Moment hierarchy for the transverse-field Ising ferromagnet on a modulated dice lattice, J = (−0.6, −1, −0.5), h = 2

Spins 1/2 with Pauli matrices X, Y, Z sit on an infinite dice lattice with a periodic pattern of couplings. Its 2D cell has six sites (A1, A2, B1 to B4), and B3(0,1) is B3 shifted by (0,1) cells. Each cell's twelve bonds form three symmetry classes:
class 1, J₁ = −0.6: A1–B2, A1–B4, A2–B1, A2–B3(0,1) (making three-site paths)
class 2, J₂ = −1: A1–B2(1,0), A1–B4(1,0), A2–B1(−1,0), A2–B3(−1,1) (making three-site paths)
class 3, J₃ = −0.5: A1–B1, A1–B3, A2–B2, A2–B4(0,1) (making three-site paths)
H = Σ J ZᵢZⱼ − h Σ Xᵢ counts each bond once, with h = 2. Bound the ground-state energy per site, e.

Bounds and proved ranges are rounded outwards (lower ends down, upper ends up). Gaps and percentages come from the printed numbers.

Let z₁, z₂, z₃ be the means of ⟨ZZ⟩ over each class and x(A), x(B) those of ⟨X⟩ over each letter's sites. Then e = −0.4 z₁ − (2/3)z₂ − (1/3)z₃ − (2/3)x(A) − (4/3)x(B). Squares give a first bound. Products are symmetrized, so that anticommuting strings cancel, and a string outside H is bounded by ±1.
Call A1 site 0 and B2, B4, B2(1,0), B4(1,0), B1, B3 sites 1 to 6, with T₁ = Z₀Z₁+Z₀Z₂, T₂ = Z₀Z₃+Z₀Z₄, T₃ = Z₀Z₅+Z₀Z₆ and T₄ = X₀. For V = −1.22 + 0.11 T₁ + 0.14 T₂ + 0.1 T₃ + T₄,
  0 ≤ V² = 1.4884 − 0.2684 T₁ − 0.3416 T₂ − 0.244 T₃ − 2.44 T₄ + 0.0121 T₁² + 0.0308 T₁T₂ + 0.022 T₁T₃ + 0.22 T₁T₄ + 0.0196 T₂² + 0.028 T₂T₃ + 0.28 T₂T₄ + 0.01 T₃² + 0.2 T₃T₄ + T₄².
On average T₁ = 2z₁, T₂ = 2z₂, T₃ = 2z₃, T₄ = x(A), T₁² ≤ 4, T₁T₂ ≤ 4, T₁T₃ ≤ 4, T₁T₄ = 0, T₂² ≤ 4, T₂T₃ ≤ 4, T₂T₄ = 0, T₃² ≤ 4, T₃T₄ = 0 and T₄² = 1, so −0.5368 z₁ − 0.6832 z₂ − 0.488 z₃ − 2.44 x(A) ≥ −2.9784.
Call B1 site 0 and A2, A2(1,0), A1 sites 1 to 3, with T₁ = Z₀Z₁, T₂ = Z₀Z₂, T₃ = Z₀Z₃ and T₄ = X₀. For V = −1.22 + 0.19 T₁ + 0.37 T₂ + 0.15 T₃ + T₄,
  0 ≤ V² = 1.4884 − 0.4636 T₁ − 0.9028 T₂ − 0.366 T₃ − 2.44 T₄ + 0.0361 T₁² + 0.1406 T₁T₂ + 0.057 T₁T₃ + 0.38 T₁T₄ + 0.1369 T₂² + 0.111 T₂T₃ + 0.74 T₂T₄ + 0.0225 T₃² + 0.3 T₃T₄ + T₄².
On average T₁ = z₁, T₂ = z₂, T₃ = z₃, T₄ = x(B), T₁² = 1, T₁T₂ ≤ 1, T₁T₃ ≤ 1, T₁T₄ = 0, T₂² = 1, T₂T₃ ≤ 1, T₂T₄ = 0, T₃² = 1, T₃T₄ = 0 and T₄² = 1, so −0.4636 z₁ − 0.9028 z₂ − 0.366 z₃ − 2.44 x(B) ≥ −2.9925.
Multiplying by 0.2732 and 0.5317 and adding gives e ≥ −2.40482 + R, with the remainder R = −0.00686 z₁ + 0.000003 z₂ − 0.00541 z₃ − 0.00006 x(A) − 0.03599 x(B) (rounded away from zero). Since z₁ ≤ 1, z₂ ≥ −1, z₃ ≤ 1, x(A) ≤ 1 and x(B) ≤ 1, R ≥ −0.04833. So e ≥ −2.4532.

Any state bounds e from above. These repeat a unit along the given cell vectors, perhaps with commuting or disjoint gates on top, so that interval arithmetic can evaluate them on the infinite lattice.
optimized unit | repeated by | e ≤
six unentangled spins | (1,0) (0,1) | −2.1413
six spins with 12 commuting gates exp(−iθSᶻSᶻ), one a bond, in local axes | (1,0) (0,1) | −2.1679
one 12-site cluster | (2,0) (0,1) | −2.1641
one 12-site cluster joined by two 4-site gates | (1,1) (1,−1) | −2.1701

The matrix ⟨P†Q⟩ over any list of operators is positive semidefinite in every state. A ground state averaged over symmetries keeps its energy, so entries can be equated under translations and 4 point operations, and many vanish or coincide by spin symmetries and time reversal. Optimizing over the remaining entries, or moments, is a semidefinite program, whose dual certificate is verified in interval arithmetic. Lists are centred on A1 and B1, with 1 included, and reach is the sum of an operator's sites' distances from the centre, in bonds. For example, with A1, B2, B2(1,0), B1 as sites 0 to 3, the matrix's real part includes
P \ Q | Z₀ | Z₁ | Z₂ | Z₃ | iY₀
Z₀ | 1 | z₁ | z₂ | z₃ | x(A)
Z₁ | z₁ | 1 | ⟨Z₁Z₂⟩ | ⟨Z₁Z₃⟩ | 0
Z₂ | z₂ | ⟨Z₁Z₂⟩ | 1 | ⟨Z₂Z₃⟩ | 0
Z₃ | z₃ | ⟨Z₁Z₃⟩ | ⟨Z₂Z₃⟩ | 1 | 0
iY₀ | x(A) | 0 | 0 | 0 | 1

rung | operators added (how many at each centre) | moments | e ≥ | relative gap to −2.1701 | uncertified z₁, z₂, z₃, x(A), x(B) | seconds
1 | X, Y, Z to reach 1 (21+12); H's own bond strings to reach 1 (6+3) | 65 | −2.2632 | 4.3% | 0.48, 0.51, 0.47, 0.71, 0.82 | <0.1
2 | X, Y, Z to reach 3 (93+75); H's own bond strings to reach 3 (18+18) | 505 | −2.2063 | 1.7% | 0.46, 0.50, 0.44, 0.69, 0.81 | 0.2
3 | other Pauli strings on bonds to reach 1 (48+24) | 1156 | −2.1894 | 0.89% | 0.43, 0.47, 0.42, 0.70, 0.82 | 0.9
4 | X, Y, Z to reach 5 (219+192); other Pauli strings on bonds to reach 3 (144+144) | 4340 | −2.1821 | 0.55% | 0.42, 0.46, 0.41, 0.70, 0.82 | 33

Starting from rung 3's −2.1894, each group of operators is either dropped or extended by one shell, and the extensions' gains were used to choose rung 4:
operators | e ≥ if dropped | next reach (how many) | moments | e ≥ if extended
X, Y, Z | −2.2374 | 4 (129+147) | 1777 | −2.1865
H's own bond strings | −2.1895 | 5 (42+39) | 1527 | −2.1893
other Pauli strings on bonds | −2.2063 | 3 (144+144) | 2792 | −2.1858
Dropping X, Y, Z costs most, 0.048 or 249% of that rung's gap. Of the extensions that were run, that of other Pauli strings on bonds gains most, 0.0036 or 19% of that rung's gap.

Rung 4 raises the −2.4532 worked out above to −2.1821, with a separate certificate that isn't printed. So −2.1821 ≤ e ≤ −2.1701, which is 0.0288 to 0.0408 below the unentangled state's −2.1413. Quantum Monte Carlo on 960 sites at temperature 1/10 gives an uncertified −2.1727 ± 0.0005. Minimizing and maximizing a mean under rung 3 and e ≤ −2.1701 bounds it too.
symmetry-averaged mean | rung 4, uncertified | best trial state | proved range
z₁ | 0.422 | 0.439 | 0.218 to 0.602
z₂ | 0.464 | 0.475 | 0.288 to 0.620
z₃ | 0.409 | 0.421 | not run
x(A) | 0.704 | 0.682 | not run
x(B) | 0.824 | 0.813 | 0.706 to 0.924
ZZ on A1–A2 (2 steps) | 0.453 | not run | 0.133 to 0.718
ZZ on A1–A1(1,0) (2 steps) | 0.469 | not run | 0.171 to 0.725
ZZ on A1–B1(1,0) (3 steps) | 0.359 | not run | 0.096 to 0.582
ZZ on A1–B1(−1,0) (3 steps) | 0.359 | not run | not run
ZZ on A1–A1(0,1) (4 steps) | 0.429 | not run | not run

At other values of h, rung 3 and a state with commuting gates, its repeating unit and angles chosen afresh for each row, give these bounds, beside some of the rung's uncertified means:
h | e ≥ | e ≤ | relative gap | x(A) | x(B) | ZZ on A1–A2
0.5 | −1.4497 | −1.4493 | 0.028% | 0.13 | 0.24 | 0.98
1 | −1.5986 | −1.5955 | 0.19% | 0.28 | 0.45 | 0.92
1.5 | −1.8453 | −1.8349 | 0.57% | 0.47 | 0.65 | 0.76
2.5 | −2.6219 | −2.6047 | 0.66% | 0.89 | 0.94 | 0.14
3 | −3.0957 | −3.0879 | 0.25% | 0.94 | 0.97 | 0.05
4 | −4.0693 | −4.0664 | 0.071% | 0.97 | 0.99 | 0.02